Temple and Schur bounds for Fe₄ as a sulfide-bridged chain

Sites 1, 4 are Fe³⁺ (s = 5/2); sites 2, 3 are Fe²⁺ (s = 2). H = Σ J Sᵢ·Sⱼ over 3 bonds (model values, cm⁻¹):
J = 300 on 3–4
J = 200 on 1–2
J = 80 on 2–3
Bound E(S), the lowest energy of total spin S, and find the ground state's spin.

Bounds are rounded outwards (lower ones down, upper ones up), and the squared elements w and the terms of Schur's sum are rounded up. Errors and differences come from the printed numbers.

With S(…) summing spins, H is H₀ = 200 S₁·S₂ + 300 S₃·S₄ plus V = 80 S₂·S₃. If S(1,2) and S(3,4) have spins a and b, H₀ has Kambe's levels ε = 100 a(a+1) + 150 b(b+1) − 3687.5. Also 80 S₂·S₃ ≥ −80×2×(2 + 1) = −480.

By Weyl, a sector's nth level is at least its nth ε − 480; ρ is this bound for n = 2. Its first Kambe state has ⟨H⟩ = η ≥ E, where each bond of V adds J × projection factors × the dot product of the groups it joins. V's squared elements w to other states follow from 6j symbols, and only nonzero ones are listed. Temple gives E ≥ η − Σw/(ρ − η) if η < ρ. The Schur complement gives E ≥ L if L < ρ and Σ w/(ε − 480 − L) ≤ η − L.

S = 0, 5 multiplets: (a, b) = (1/2, 1/2) at ε = −3500, (3/2, 3/2) at −2750, (5/2, 5/2) at −1500, (7/2, 7/2) at 250, …
  η = −3500 + 80×(−4/3)×(−4/3)×(−3/4) = −10820/3, between −3606.67 and −3606.66, and ρ = −3230.
  To (3/2, 3/2) at −2750: w = 80²×98/9 < 69689
  Temple: E ≥ −3606.67 − 69689/376.66 ≥ −3791.7.
  Schur: L = −3742.7 works, as 69689/512.7 ≤ 135.93 ≤ 136.03.

S = 1, 13 multiplets: (a, b) = (1/2, 1/2) at ε = −3500, (3/2, 1/2) at −3200, (1/2, 3/2) at −3050, (3/2, 3/2) at −2750, …
  η = −3500 + 80×(−4/3)×(−4/3)×(1/4) = −31180/9, between −3464.45 and −3464.44, and ρ = −3680.
  To (3/2, 1/2) at −3200: w = 80²×224/81 < 17699
  To (1/2, 3/2) at −3050: w = 80²×224/81 < 17699
  To (3/2, 3/2) at −2750: w = 80²×490/81 < 38717
  Temple fails, as η ≥ ρ.
  Schur: L = −3780.9 works, as 17699/100.9 + 17699/250.9 + 38717/550.9 ≤ 175.42 + 70.55 + 70.28 = 316.25 ≤ 316.45.

S = 2, 18 multiplets: (a, b) = (3/2, 1/2) at ε = −3200, (1/2, 3/2) at −3050, (3/2, 3/2) at −2750, (5/2, 1/2) at −2700, …
  η = −3200 + 80×(2/15)×(−4/3)×(3/4) = −9632/3, between −3210.67 and −3210.66, and ρ = −3530.
  To (1/2, 3/2) at −3050: w = 80²×49/9 < 34845
  To (3/2, 3/2) at −2750: w = 80²×28/225 < 796.5
  To (5/2, 1/2) at −2700: w = 80²×64/25 = 16384
  To (5/2, 3/2) at −2250: w = 80²×98/25 = 25088
  Temple fails, as η ≥ ρ.
  Schur: L = −3629.1 works, as 34845/99.1 + 796.5/399.1 + 16384/449.1 + 25088/899.1 ≤ 351.62 + 2 + 36.49 + 27.91 = 418.02 ≤ 418.43.

Diagonalization certifies −3683.914 ≤ E(0) ≤ −3683.913. Errors from that upper end, relative to η − E ≈ −3606.66 + 3683.913 = 77.253, with Schur and Ritz keeping the lowest Kambe states exactly:
  Weyl: ≥ −3980 (383%)
  Temple: ≥ −3791.7 (140%)
  1 state: ≥ −3742.7 (76%), ≤ −3606.66 (100%)
  2 states: ≥ −3684.40 (0.63%), ≤ −3681.8 (2.7%)
  3 states: ≥ −3683.914 (<0.01%), ≤ −3683.904 (0.012%)
Second-order perturbation theory, −3606.66 − 69689/750 ≈ −3699.6, is too low by 20% of η − E.

For other spins Weyl gives E(3) ≥ −3230 from (3/2, 3/2), E(4) ≥ −2730 from (5/2, 3/2), E(5) ≥ −2030 from (7/2, 3/2), and no less for the rest. That leaves S = 0 and 1 open. With every sector diagonalized, E(0) ≤ −3683.913 and any other spin has E ≥ −3608.46, so 0 is lowest, by at least 75.453 cm⁻¹.